Stacking of close-packed layers, with J₁, J₂, J₃, J₄ and K

An infinite stack of close-packed layers has each layer in position A, B or C, unlike the one below. Let σᵢ = +1 if the step to layer i is A→B, B→C or C→A, and −1 otherwise. The energy is the sum over i of w = −J₁σᵢ₋₁σᵢ − J₂σᵢ₋₂σᵢ − J₃σᵢ₋₃σᵢ − J₄σᵢ₋₄σᵢ − Kσᵢ₋₃σᵢ₋₂σᵢ₋₁σᵢ. Bound the least energy per layer, E₀, over all sequences, for (J₁, J₂, J₃, J₄, K) = (1, 3, 1, −2, −2), (−1, 1, 1, −1, −2) and (2, 1, 1, −1, −2).

Call a layer h if its two neighbours have the same position, and c otherwise. Then σ changes sign exactly at the h layers, so the letters fix every term. A sequence is a walk v → v′ on 8 states, the last three symbols, and w(x) is the cost of appending x. For any function u, u(v′) − u(v) telescopes, so E₀ ≥ min [w + u(v′) − u(v)] over all steps. Any cycle's mean cost is an upper bound, and the best u reaches the minimum mean cycle.

For (1, 3, 1, −2, −2), no step is cheaper than appending c to chc, so E₀ ≥ −1 − 3 + 1 − 2 − 2 = −7. Howard's policy iteration chooses one step p from each state, at first the cheapest. It keeps the best cycle, reroutes the states that miss it, and solves u(v) = w − (cycle mean) + u(v′) along p. The next round takes the steps of least w + u(v′). The table gives each round's p, after rerouting, and its u.

v | w(c) | w(h) | p₁ | u₁ | p₂ | u₂ | p₃ | u₃
ccc | −1 | 1 | c | 0 | h | 2 | h | 0
cch | 3 | −3 | h | −10 | h | −1 | h | −10/3
chc | −7 | 7 | c | −10 | c | −6 | c | −22/3
chh | 1 | −1 | h | −8 | h | 0 | h | −8/3
hcc | −5 | 5 | c | −4 | c | −1 | c | −8/3
hch | 7 | −7 | h | −14 | h | −5 | h | −22/3
hhc | −3 | 3 | c | −6 | h | 0 | c | −10/3
hhh | −3 | 3 | c | −8 | c | −1 | c | −4

Gaps are relative to the full range of the energy per layer, from the minimum to the maximum mean cycle, 28/3.
Round 1: repeating (c) = 3C gives E₀ ≤ −1. The worst step, ccc → cch, gives E₀ ≥ 1 − 10 = −9, a gap of 86%.
Round 2: repeating (hchh) = 8H gives E₀ ≤ −2. The worst step, hhc → hcc, gives E₀ ≥ −3 − 1 = −4, a gap of 21%.
Round 3: repeating (hhhccc) = 12H gives E₀ ≤ −7/3. Take u = u₃. Then no excess Δ = w + u(v′) − u(v) + 7/3 is negative:

v | u | Δ(c) | Δ(h)
ccc | 0 | 4/3 | 0
cch | −10/3 | 4/3 | 0
chc | −22/3 | 0 | 28/3
chh | −8/3 | 8/3 | 0
hcc | −8/3 | 0 | 20/3
hch | −22/3 | 28/3 | 0
hhc | −10/3 | 0 | 4/3
hhh | −4 | 0 | 16/3

Δ vanishes along hhh → hhc → hcc → ccc → cch → chh → hhh, which repeats (ccchhh), the polytype 12H with layers ABCABABACBAB, so E₀ = (J₄ + K − J₂)/3 = −7/3. No other cycle ties. A cheapest fault, …(ccchhh) chhh (ccchhh)…, pays 4/3 on hhc → hch. Now vary J₂ alone. As E₀ is concave, certificates at the crossings and limits (not shown) prove the whole table.

a ground state | E₀ | range
(ch) = 4H | 4 + J₂ | J₂ ≤ −9
(chh) = 9R | (J₂ − 6)/3 | −9 ≤ J₂ ≤ 0
(ccch) = 8H | −2 | 0 ≤ J₂ ≤ 2
(ccchhh) = 12H | (−4 − J₂)/3 | 2 ≤ J₂ ≤ 5
(c) = 3C | 2 − J₂ | J₂ ≥ 5

For (−1, 1, 1, −1, −2), no step is cheaper than appending h to hch, so E₀ ≥ −1 − 1 − 1 − 1 − 2 = −6.

v | w(c) | w(h) | p₁ | u₁ | p₂ | u₂
ccc | 2 | −2 | h | 0 | h | −2
cch | 4 | −4 | h | 4/5 | h | −2
chc | −2 | 2 | c | 2/5 | c | 0
chh | 0 | 0 | c | 18/5 | h | 0
hcc | 0 | 0 | c | 6/5 | c | 0
hch | 6 | −6 | h | −6/5 | h | −4
hhc | 0 | 0 | c | 12/5 | h | −2
hhh | −2 | 2 | c | 8/5 | c | −2

Gaps are relative to the full range, 6.
Round 1: repeating (hhccc) = 5H gives E₀ ≤ −6/5. The worst step, hhc → hch, gives E₀ ≥ −6/5 − 12/5 = −18/5, a gap of 40%.
Round 2: repeating (hchh) = 8H gives E₀ ≤ −2. Take u = u₂. Then no excess Δ = w + u(v′) − u(v) + 2 is negative:

v | u | Δ(c) | Δ(h)
ccc | −2 | 4 | 0
cch | −2 | 8 | 0
chc | 0 | 0 | 0
chh | 0 | 0 | 0
hcc | 0 | 0 | 0
hch | −4 | 12 | 0
hhc | −2 | 4 | 0
hhh | −2 | 0 | 4

Δ vanishes along chh → hhc → hch → chh, which repeats (chh), the polytype 9R with layers ABCBCACAB, so E₀ = (J₁ + J₂ − 3J₃ + J₄ + K)/3 = −2. Other cycles, such as (chhh) = 8H, have no excess either. In all, 5 steps on 4 states lie on such cycles. The largest eigenvalue of their adjacency matrix is the root 1.2207 of x⁴ − x − 1, whose logarithm, 0.199, is the residual entropy per layer. Now vary J₃ alone.

a ground state | E₀ | range
(cch) = 6H | (3J₃ − 1)/3 | J₃ ≤ −4/3
(cchhh) = 10H | (J₃ − 7)/5 | −4/3 ≤ J₃ ≤ −1/7
(chhh) = 8H | (−3 − J₃)/2 | −1/7 ≤ J₃ ≤ 1
(chh) = 9R | −1 − J₃ | J₃ ≥ 1

For (2, 1, 1, −1, −2), no step is cheaper than appending c to chc, so E₀ ≥ −2 − 1 + 1 − 1 − 2 = −5.

v | w(c) | w(h) | p₁ | u₁ | p₂ | u₂
ccc | −1 | 1 | c | 0 | h | 0
cch | 1 | −1 | h | −6 | h | −14/5
chc | −5 | 5 | c | −6 | c | −22/5
chh | −3 | 3 | c | −6 | c | −18/5
hcc | −3 | 3 | c | −2 | c | −6/5
hch | 3 | −3 | h | −8 | h | −24/5
hhc | −3 | 3 | c | −4 | c | −12/5
hhh | −5 | 5 | c | −8 | c | −28/5

Gaps are relative to the full range, 34/5.
Round 1: repeating (c) = 3C gives E₀ ≤ −1. The worst step, ccc → cch, gives E₀ ≥ 1 − 6 = −5, a gap of 59%.
Round 2: repeating (hhccc) = 5H gives E₀ ≤ −9/5. Take u = u₂. Then no excess Δ = w + u(v′) − u(v) + 9/5 is negative:

v | u | Δ(c) | Δ(h)
ccc | 0 | 4/5 | 0
cch | −14/5 | 6/5 | 0
chc | −22/5 | 0 | 32/5
chh | −18/5 | 0 | 14/5
hcc | −6/5 | 0 | 16/5
hch | −24/5 | 26/5 | 0
hhc | −12/5 | 0 | 12/5
hhh | −28/5 | 0 | 34/5

Δ vanishes along chh → hhc → hcc → ccc → cch → chh, which repeats (ccchh), the polytype 5H with layers ABCAB, so E₀ = (3K − J₁ − J₂ − J₃ − J₄)/5 = −9/5. No other cycle ties. A cheapest fault, …(ccchh) cccchh (ccchh)…, pays 4/5 on ccc → ccc. Now vary J₃ alone.

a ground state | E₀ | range
(cch) = 6H | (3J₃ − 4)/3 | J₃ ≤ −4/3
(ccch) = 8H | (J₃ − 4)/2 | −4/3 ≤ J₃ ≤ 4/7
(ccchh) = 5H | (−8 − J₃)/5 | 4/7 ≤ J₃ ≤ 2
(c) = 3C | −J₃ | J₃ ≥ 2